Which of P, Q, G, T1 and T2 are needed: 8 electrons in 8 orbitals of TiH(CH₂)⁺ with its Ti–H2 bond stretched to 3.80 Å

TiH(CH₂)⁺, bent to 120°, with its Ti–H2 bond stretched from 1.73 to 3.80 Å. Bond lengths in Å: Ti–C 1.87; C–H4 1.09. We keep 8 electrons in 8 atom-centred combinations of RHF/def2-SVP orbitals, and freeze the other 22. They are 1 = sp(C→H4), 2 = s(H4), 3 = d(Ti→C), 4 = sp(C→Ti), 5 = dxy(Ti), 6 = p(C), 7 = s(Ti), 8 = s(H2).

H = Σ h_pq E_pq + ½ Σ (pq|rs)(E_pq E_rs − δ_qr E_ps), where E_pq = a_p†a_q + b_p†b_q, and a and b annihilate up and down electrons. Our bounds are for this finite model, defined by these rounded integrals, with h_pq = h_qp, (pq|rs) = (qp|rs) = (rs|pq) and all others zero. Repulsion integrals under 6 were replaced by their mean field. All energies are in millihartree.
h11 = −3213, h22 = −2466, h33 = −2782, h44 = −3334, h55 = −2821, h66 = −3007, h77 = −2087, h88 = −1506, h12 = −401, h13 = 32, h14 = −125, h16 = −4, h17 = −59, h18 = −7, h23 = 29, h24 = −86, h25 = −5, h26 = −9, h27 = −35, h28 = 3, h34 = 289, h35 = −24, h36 = 4, h37 = −260, h38 = 22, h45 = −3, h46 = 6, h47 = −132, h48 = −7, h56 = −58, h57 = 103, h58 = 18, h67 = −14, h68 = −22, h78 = −17
(11|11) = 801, (11|22) = 504, (11|33) = 261, (11|44) = 567, (11|55) = 262, (11|66) = 597, (11|77) = 201, (11|88) = 109, (22|22) = 811, (22|33) = 195, (22|44) = 342, (22|55) = 198, (22|66) = 372, (22|77) = 167, (22|88) = 98, (33|33) = 631, (33|44) = 352, (33|55) = 595, (33|66) = 271, (33|77) = 333, (33|88) = 146, (44|44) = 684, (44|55) = 347, (44|66) = 551, (44|77) = 238, (44|88) = 120, (55|55) = 638, (55|66) = 277, (55|77) = 336, (55|88) = 146, (66|66) = 595, (66|77) = 208, (66|88) = 112, (77|77) = 270, (77|88) = 158, (88|88) = 573
(12|12) = 16, (14|14) = 49, (16|16) = 64, (24|24) = 8, (34|34) = 15, (35|35) = 23, (37|37) = 28, (45|45) = 6, (46|46) = 62, (57|57) = 12
(11|13) = −21, (11|14) = 19, (11|17) = 19, (11|34) = −24, (11|37) = 18, (11|46) = −9, (11|47) = 10, (11|48) = 10, (11|57) = −10, (11|58) = −6, (11|67) = 13, (11|68) = 12, (22|12) = 26, (22|13) = −14, (22|14) = 15, (22|17) = 13, (22|24) = −36, (22|28) = 7, (22|34) = −14, (22|37) = 10, (22|47) = 10, (22|67) = 6, (33|13) = 15, (33|14) = 6, (33|23) = 7, (33|24) = 15, (33|34) = 10, (33|35) = 13, (33|37) = 90, (33|47) = 15, (33|56) = −15, (33|57) = −34, (33|58) = −6, (44|12) = −19, (44|14) = 11, (44|17) = 10, (44|24) = 27, (44|34) = −48, (44|37) = 33, (44|46) = −7, (44|47) = 12, (44|48) = 12, (44|56) = 7, (44|57) = −16, (44|58) = −8, (44|67) = 9, (44|68) = 8, (55|13) = 13, (55|14) = 6, (55|23) = 6, (55|24) = 14, (55|34) = 7, (55|35) = 14, (55|37) = 85, (55|47) = 18, (55|56) = −16, (55|57) = −39, (55|58) = −7, (66|12) = −12, (66|13) = −12, (66|14) = 6, (66|17) = 12, (66|24) = 13, (66|34) = −29, (66|37) = 19, (66|46) = −6, (66|47) = 12, (66|48) = 9, (66|57) = −11, (66|58) = −7, (66|67) = 12, (66|68) = 11, (77|24) = 8, (77|37) = 27, (77|47) = 6, (77|57) = −10, (88|67) = −8, (88|68) = 8, (88|78) = −12
(16|36) = −6, (16|46) = 30, (35|46) = −7, (36|46) = −7, (37|47) = 6, (37|57) = −8, (45|46) = 11, (46|67) = 6

We want the energy E of the lowest singlet to within 5. In which order should the standard conditions be added, and which make others redundant? The variational 2-RDM (two-electron reduced density matrix) lower bound, or bootstrap, is a semidefinite program. Its unknowns are the one- and two-body moments (expectation values), and it minimizes ⟨H⟩ under conditions that the true state meets. The moments that it finds, the minimizer, need not be those of any state. They can be taken real, and averaged over spin rotations. They obey the sum rules ⟨N⟩ = 8, ⟨E_pq N⟩ = 8⟨E_pq⟩ and ⟨S²⟩ = 0, with ⟨b_p†a_q S₊⟩ = 0 since S₊ = Σ a_p†b_p annihilates a singlet. The usual conditions are ⟨O†O⟩ ≥ 0 for every O that removes two electrons (the P condition), adds two (Q) or moves one (G), and each splits into a singlet and a triplet block by the spin of O. We start with P alone. We leave aside doublet T2, which is by far the largest block. At each step we try several further conditions, and keep the cheapest that meets the target, or else the cheapest that gains at least three quarters as much as the best.

For orbital 1, say, α1 = a1†a1, β1 = b1†b1, α1′ = 1 − α1, n1 = E11, m1 = 2 − n1, q1 = n1 − 1, S1 is its spin, and s1 projects on single occupation. A configuration lists the number of electrons in each orbital. The upper bound comes from a trial state, here the lowest singlet eigenvector, at −14414.867. Its main configurations, with their weights rounded down, are 11111111 22.8%, 20111111 11.6%, 11021111 9.7%, 11022011 6.3%, 02111111 5.3%, 20021111 4.1%. Numbers are computed in floating point unless they are called proved. Proved bounds are rounded outwards. Unproved energies and gains can be off by 1 in their last digit, as we round them so that they add up. Working uses the printed numbers, an expectation value given without working uses the unrounded moments, and a 0 may be a small number rounded.

Step 1. P alone gives −18173.048, which leaves a gap of 3758.181. We show a few of the moments, rounded, in units of 10⁻³. We mostly pick ones that differ a lot from the trial state's, or that a test below depends on.
moment | meaning | trial state | minimizer
q1 | excess electrons in sp(C→H4) | 142 | 1580
q1q3 | excess electrons in sp(C→H4) times excess electrons in d(Ti→C) | −13 | 10632
S1·S3 | spin correlation of sp(C→H4) and d(Ti→C) | −10 | −1630
S2·S3 | spin correlation of s(H4) and d(Ti→C) | 7 | −891
E21 | an electron from sp(C→H4) to s(H4) | 965 | 1868
E73 | an electron from d(Ti→C) to s(Ti) | 132 | 1161
E21m1 | an electron from sp(C→H4) to s(H4), times holes in sp(C→H4) | 399 | 1850
Against the trial state, the minimizer changes the terms of H that move no electrons by −2969.58. Among the others, it saves most on moving an electron from sp(C→H4) to s(H4) (−687.53), then an electron from d(Ti→C) to s(Ti) (−344.69).

To find the numbered tests, we scan thousands of simple inequalities at the minimizer, and pick a few that it breaks, favouring short ones with a large estimated gain.

(1) Let T = S1 + S2 + S3, the spin of sp(C→H4), s(H4) and d(Ti→C), and X = s1 + s2 + s3 − 2. If all are singly occupied, X = 1 and a spin is left over, so T² ≥ ¾. Otherwise X ≤ 0. So T² ≥ ¾X.
⟨T² − ¾X⟩ = ⟨3/2 + 2 S1·S2 + 2 S1·S3 + 2 S2·S3⟩ = 1500 + 2(−5) + 2(−1630) + 2(−891) = −3552, which is impossible. The trial state gives 645.

(2) This tests the amplitude for moving an electron from sp(C→H4) to s(H4) with the Q operators u = a1†b1† and v = a1†b2†.
⟨u†u⟩ = ⟨α1′β1′⟩ = ⟨1 − α1 − β1 + α1β1⟩ = 1000 − 1290 − 1290 + 15 = −1565, which is already impossible
⟨v†v⟩ = ⟨α1′β2′⟩ = ⟨1 − α1 − β2 + α1β2⟩ = 1000 − 1290 − 688 + 8 = −970, which is already impossible
⟨u†v⟩ = ⟨−b2†b1 + b2†b1α1⟩ = −934 + 9 = −925
For O = u + v, ⟨O†O⟩ = −1565 + (−970) + 2(−925) = −4385, which is impossible. The trial state gives 31.

Erdahl's T1 condition is ⟨O†O + OO†⟩ ≥ 0 for any sum O of products of three annihilators. The three-body terms cancel. T2 is like T1, but for products of a creator followed by two annihilators. Doublet or quartet limits O to that spin.
A condition's cost is its number of Lagrange multipliers: one for an equation or inequality, and r(r + 1)/2 for each spin block with r rows, which makes 6304 for P, Q and G. Its least eigenvalue is that of its matrix at the current minimizer, in the moments' units, with a row for each distinct product of operators. Its gain is the rise in the bound when we add it and solve again.
condition | cost | least eigenvalue | gain
singlet Q | 666 | −2984 | 2313.036
triplet Q | 406 | −1000 | 1893.452
singlet G | 2080 | −11950 | 3713.231
triplet G | 2080 | −5975 | 2400.670
doublet T1 | 14196 | −2992 | 3255.557
quartet T1 | 1596 | −1000 | 1887.639
quartet T2 | 25200 | −5976 | 3092.903
We keep singlet G, and the gap falls to 44.950.

Step 2.
moment | meaning | trial state | minimizer
S1·S2 | spin correlation of sp(C→H4) and s(H4) | −424 | −468
S5·S7 | spin correlation of dxy(Ti) and s(Ti) | 68 | 114
S5·S8 | spin correlation of dxy(Ti) and s(H2) | −93 | −173
E73 | an electron from d(Ti→C) to s(Ti) | 132 | 145
E43² | a pair from d(Ti→C) to sp(C→Ti) | 287 | 171

(3) This tests the amplitude for moving an electron from sp(C→H4) to s(H4) with the T2 operators u = b1†a1a2 and v = b2†a1a2, writing (u,v) for ⟨u†v + vu†⟩.
(u,u) = ⟨α1β1′α2 + α1′β1α2′⟩ = ⟨β1 − α1β1 + α1α2 − β1α2⟩ = 570 − 264 + 0 − 312 = −6, which is already impossible
(v,v) = ⟨α1α2β2′ + α1′α2′β2⟩ = ⟨β2 + α1α2 − α1β2 − α2β2⟩ = 427 + 0 − 312 − 119 = −4, which is already impossible
(u,v) = ⟨b2†b1 − b2†b1α1 − b2†b1α2⟩ = 477 − 280 − 188 = 9
For O = u − v, (O,O) = −6 + (−4) − 2(9) = −28, which is impossible. The trial state gives 3.4.

(4) This tests the amplitude for moving an electron from d(Ti→C) to sp(C→Ti) with the Q operators u = a3†b4†, v = a4†b4† and w = a3†b3†.
⟨u†u⟩ = ⟨α3′β4′⟩ = ⟨1 − α3 − β4 + α3β4⟩ = 1000 − 425 − 637 + 346 = 284
⟨v†v⟩ = ⟨α4′β4′⟩ = ⟨1 − α4 − β4 + α4β4⟩ = 1000 − 637 − 637 + 334 = 60
⟨w†w⟩ = ⟨α3′β3′⟩ = ⟨1 − α3 − β3 + α3β3⟩ = 1000 − 425 − 425 + 105 = 255
⟨u†v⟩ = ⟨−a4†a3 + a4†a3β4⟩ = −(−415) + (−268) = 147
⟨u†w⟩ = ⟨−b4†b3 + b4†b3α3⟩ = −(−415) + (−157) = 258
⟨v†w⟩ = ⟨a4†b4†b3a3⟩ = 86
For O = 2u − 2v − w, ⟨O†O⟩ = 4(284) + 4(60) + 255 − 8(147) − 4(258) + 4(86) = −233, which is impossible. The trial state gives 50.

condition | cost | least eigenvalue | gain
singlet Q | 666 | −104 | 16.231
triplet Q | 406 | −14 | 2.577
triplet G | 2080 | −119 | 19.819
doublet T1 | 14196 | −155 | 30.646
quartet T1 | 1596 | −26 | 6.023
quartet T2 | 25200 | −156 | 29.008
The last addition has cut the gain of triplet Q from 1893.452 to 2.577. We keep doublet T1, and the gap falls to 14.304.

Step 3. The unit is now 10⁻⁴.
moment | meaning | trial state | minimizer
S1·S2 | spin correlation of sp(C→H4) and s(H4) | −4244 | −4386
S1·S6 | spin correlation of sp(C→H4) and p(C) | 230 | 367
S2·S6 | spin correlation of s(H4) and p(C) | −248 | −458
E41 | an electron from sp(C→H4) to sp(C→Ti) | 281 | 330
E21n2 | an electron from sp(C→H4) to s(H4), times electrons in s(H4) | 3955 | 3866

(5) This tests the amplitude for moving an electron from sp(C→H4) to s(H4) with the T2 operators u = b1†a1a2, v = b2†a1a2 and w = b6†a2a6.
(u,u) = ⟨α1β1′α2 + α1′β1α2′⟩ = ⟨β1 − α1β1 + α1α2 − β1α2⟩ = 5698 − 2743 + 39 − 2963 = 31
(v,v) = ⟨α1α2β2′ + α1′α2′β2⟩ = ⟨β2 + α1α2 − α1β2 − α2β2⟩ = 4280 + 39 − 2963 − 1315 = 41
(w,w) = ⟨α2α6β6′ + α2′α6′β6⟩ = ⟨β6 + α2α6 − α2β6 − α6β6⟩ = 4203 + 1655 − 1961 − 564 = 3333
(u,v) = ⟨b2†b1 − b2†b1α1 − b2†b1α2⟩ = 4787 − 2798 − 1933 = 56
(u,w) = ⟨a1†b6†b1a6⟩ = −245
(v,w) = ⟨a6†b2†b6a1⟩ = 46
For O = 11u − 9v + w, (O,O) = 121(31) + 81(41) + 3333 − 198(56) + 22(−245) − 18(46) = −6901, which is impossible. The trial state gives 3244.

(6) This tests the amplitude for moving an electron from sp(C→H4) to s(Ti) with the T1 operators u = a1a2a6 and v = a2a6a7.
(u,u) = ⟨α1α2α6 + α1′α2′α6′⟩ = ⟨1 − α1 − α2 − α6 + α1α2 + α1α6 + α2α6⟩ = −21, which is already impossible
(v,v) = ⟨α2α6α7 + α2′α6′α7′⟩ = ⟨1 − α2 − α6 − α7 + α2α6 + α2α7 + α6α7⟩ = 2150
(u,v) = ⟨−a7†a1 + a7†a1α2 + a7†a1α6⟩ = −109
For O = 16u + v, (O,O) = 256(−21) + 2150 + 32(−109) = −6714, which is impossible. The trial state gives 3351.

condition | cost | least eigenvalue | gain
singlet Q | 666 | −152 | 4.196
triplet Q | 406 | −8.3 | 0.045
triplet G | 2080 | −148 | 5.123
quartet T1 | 1596 | −45 | 0.900
quartet T2 | 25200 | −79 | 2.571
We keep singlet Q, and the gap falls to 10.108.

Step 4.
moment | meaning | trial state | minimizer
S1·S2 | spin correlation of sp(C→H4) and s(H4) | −4244 | −4286
S1·S6 | spin correlation of sp(C→H4) and p(C) | 230 | 390
S2·S6 | spin correlation of s(H4) and p(C) | −248 | −477
E73 | an electron from d(Ti→C) to s(Ti) | 1323 | 1404
E21n2 | an electron from sp(C→H4) to s(H4), times electrons in s(H4) | 3955 | 3902
Against the trial state, the minimizer changes the terms of H that move no electrons by −13.63. Among the others, it saves most on moving an electron from d(Ti→C) to s(Ti) (−1.75), then an electron from sp(C→H4) to sp(C→Ti) (−1.29), then an electron from s(H4) to sp(C→Ti) (−0.59).

(7) This tests a diagonal element of T1 on sp(C→H4), s(H4) and p(C), with u = a1a2a6.
(u,u) = ⟨α1α2α6 + α1′α2′α6′⟩ = ⟨1 − α1 − α2 − α6 + α1α2 + α1α6 + α2α6⟩ = 10000 − 5678 − 4247 − 4265 + 6 + 2504 + 1667 = −13, which is impossible. The trial state gives 18.9.

(8) This tests the amplitude for moving an electron from sp(C→H4) to s(H4) with the T2 operators u = b1†a1a2, v = b2†a1a2 and w = b5†a2a5.
(u,u) = ⟨α1β1′α2 + α1′β1α2′⟩ = ⟨β1 − α1β1 + α1α2 − β1α2⟩ = 5678 − 2785 + 6 − 2864 = 35
(v,v) = ⟨α1α2β2′ + α1′α2′β2⟩ = ⟨β2 + α1α2 − α1β2 − α2β2⟩ = 4247 + 6 − 2864 − 1343 = 46
(w,w) = ⟨α2α5β5′ + α2′α5′β5⟩ = ⟨β5 + α2α5 − α2β5 − α5β5⟩ = 5741 + 2523 − 2303 − 2112 = 3849
(u,v) = ⟨b2†b1 − b2†b1α1 − b2†b1α2⟩ = 4800 − 2810 − 1951 = 39
(u,w) = ⟨a1†b5†b1a5⟩ = 230
(v,w) = ⟨a5†b2†b5a1⟩ = −29
For O = 15u − 11v − w, (O,O) = 225(35) + 121(46) + 3849 − 330(39) − 30(230) + 22(−29) = −3118, which is impossible. The trial state gives 4733.

condition | cost | least eigenvalue | gain
triplet Q | 406 | 6.1 | 0.000
triplet G | 2080 | −78 | 1.890
quartet T1 | 1596 | −42 | 0.690
quartet T2 | 25200 | −62 | 2.364
We keep triplet G, and the gap falls to 8.218.

Step 5.
moment | meaning | trial state | minimizer
S2·S6 | spin correlation of s(H4) and p(C) | −248 | −341
S2·S8 | spin correlation of s(H4) and s(H2) | −41 | 13
S4·S8 | spin correlation of sp(C→Ti) and s(H2) | 426 | 524
E41 | an electron from sp(C→H4) to sp(C→Ti) | 281 | 329
E73 | an electron from d(Ti→C) to s(Ti) | 1323 | 1394

condition | cost | least eigenvalue | gain
triplet Q | 406 | 6.2 | 0.000
quartet T1 | 1596 | −25 | 0.405
quartet T2 | 25200 | −34 | 1.051
We keep quartet T2, and the gap falls to 7.167.

We stop here, at our limit of five steps.

The bound falls short of the target.

T2′ extends T2 by letting each of its two squares add its own single annihilators, on any of the same orbitals, to O.
We are left with singlet P, triplet P, singlet G, doublet T1, singlet Q, triplet G and quartet T2, which cost 45294 and leave 7.167. For comparison, P, Q and G leave 19.364, and all nine blocks leave 7.104. Adding all of T2′ to those, at a cost of 164856, would leave 2.360.

For the conditions that we kept, the Lagrange multipliers write H as a constant plus terms with nonnegative expectation values (a sum-of-squares certificate, too long to print). Rounding them and the trial state, checking in exact arithmetic and rounding the result outwards proves −14422.035 ≤ E ≤ −14414.867.
Evaluating the certificate in the trial state shows where the remaining gap is, rounded so as to add up: 0.406 in singlet P, 3.272 in singlet G, 1.730 in doublet T1, 0.340 in singlet Q, 0.363 in triplet G and 1.056 in quartet T2. The other condition has under 0.001.